Lowest energy at 5/2 flux quanta per cell in an oblique lattice with plane group p2

A spinless charge in the infinite plane has H = (−i∇ − A)² + V, with

V = −0.05 C₁ + 0.05 C₂
C₁ = cos x
C₂ = cos(x − y)

The coordinates are the phases bᵢ·r of the cell's reciprocal basis, so ∇² = ∂x² + 0.5∂x∂y + 2∂y², with energies in units of ħ²b₁²/2m. Reciprocal vectors G = (h, j) have integer entries, and |G|² = h² + 0.5hj + 2j². Lengths are in units of 1/b₁. The field B = curl A is uniform, and B times the cell's area is 2π × 5/2. Bound the bottom E₀ of the spectrum.

Bounds are rounded outwards (lower ones down, upper ones up) unless marked ≈, and the factors exp(−X/2) and √(1 − exp(−X)) below are rounded up. Percentages come from the printed numbers.

The cell's area is 4π²/√1.9375, so B ≈ 0.55383576, and without V the Landau levels are (2n + 1)B. Term by term, V ≥ v = −(0.05×1 + 0.05×1) = −0.1. Hence E₀ ≥ B + v ≥ 0.4538. By the diamagnetic inequality, E₀ is also at least its value with no field, which plane waves put above −0.0018. To mix the two, let K = (−i∇ − A)² ≥ B and write H = 0.9K + (0.1K + V). The bracket is at least the bottom of −0.1∇² + V, which plane waves put above −0.0165. So E₀ ≥ 0.9B − 0.0165 ≥ 0.4819, better than either.

Let P project on the lowest Landau level. It turns a wave exp(iG·r) into exp(−X/2) times a unitary, with X = |G|²/2B. These are the waves of V and V²:

wave | G² | sum of coefficients' sizes ≤ | X | exp(−X/2) ≤
C₁ | 1 | 1 | 0.903 | 0.637
C₂ | 2.5 | 1 | 2.26 | 0.324
C₃ = cos y | 2 | 1 | 1.806 | 0.406
C₄ = cos 2x | 4 | 1 | 3.61 | 0.165
C₅ = cos(2x − y) | 5 | 1 | 4.51 | 0.105
C₆ = cos(2x − 2y) | 10 | 1 | 9.03 | 0.011

So ‖PVP‖ ≤ 0.05×0.637 + 0.05×0.324 = 0.04805. Each wave leaks out of the level with amplitude √(1 − exp(−X)), so the squared coupling to higher levels is at most (0.05×0.772 + 0.05×0.947)² ≤ 0.00739. It's also at most ‖PV²P‖, and
V² = 0.0025 − 0.0025 C₃ + 0.00125 C₄ − 0.0025 C₅ + 0.00125 C₆
makes that at most 0.0025 + 0.0025×0.406 + 0.00125×0.165 + 0.0025×0.105 + 0.00125×0.011 ≤ 0.00400. The two blocks of H are at least B − 0.04805 ≥ 0.50578 and 3B + v ≥ 1.56150. The 2×2 matrix with that diagonal and squared coupling 0.004 gives E₀ ≥ 0.5020, the best so far. From above, the level's Gaussian state damps each wave by exp(−X). Centred at (0, 1)π, where C₁ ≈ 1.00 and C₂ ≈ −1.00, it gives E₀ ≤ 0.5284.

The unitaries for (1, 0) and (0, 1) commute up to exp(±2πi × 2/5), so they reduce to 5×5 clock and shift matrices, times phases exp(iθ₁) and exp(iθ₂). Now let P keep N levels. At each θ, Ritz's method gives an upper bound. Any E < (2N + 1)B + v is a lower one if no eigenvalue falls below it on subtracting [PV²P − (PVP)²]/[(2N + 1)B + v − E] (Schur). The best state's energy is stationary in θ, so a grid of half-spacing δ misses it by at most ½Σ|V(G)|(|h| + |j|)²δ² ≈ 0.125δ², an allowance that the lower bounds include.

N | (2N + 1)B + v | E₀ ≥ | E₀ ≤ | width/(B − E₀) | allowance for θ | time
1 | 1.56 | 0.5180 | 0.5197 | 4.9% | 1.7×10⁻⁵ | 0.3 s
2 | 2.67 | 0.51873 | 0.51935 | 1.8% | 1.7×10⁻⁵ | 0.3 s
4 | 4.88 | 0.518862 | 0.518930 | 0.19% | 1.9×10⁻⁶ | 0.7 s
8 | 9.32 | 0.5188694 | 0.5188717 | 0.0066% | 1.9×10⁻⁶ | 1.5 s

So 0.5188694 ≤ E₀ ≤ 0.5188717, and the lattice lowers the energy by between 0.0349640 and 0.0349664. The lowest level's upper bound alone finds 98% of the proved 0.0349640. At other fields:

flux quanta | B | E₀ | B − E₀
0 | 0 | [−0.0018, −0.0017] | [0.0017, 0.0018]
2 | 0.44307 | [0.4112, 0.4114] | [0.0316, 0.0319]
5/2 | 0.55383576 | [0.5188694, 0.5188717] | [0.0349640, 0.0349664]
6 | 1.32921 | [1.2722, 1.2724] | [0.0568, 0.0571]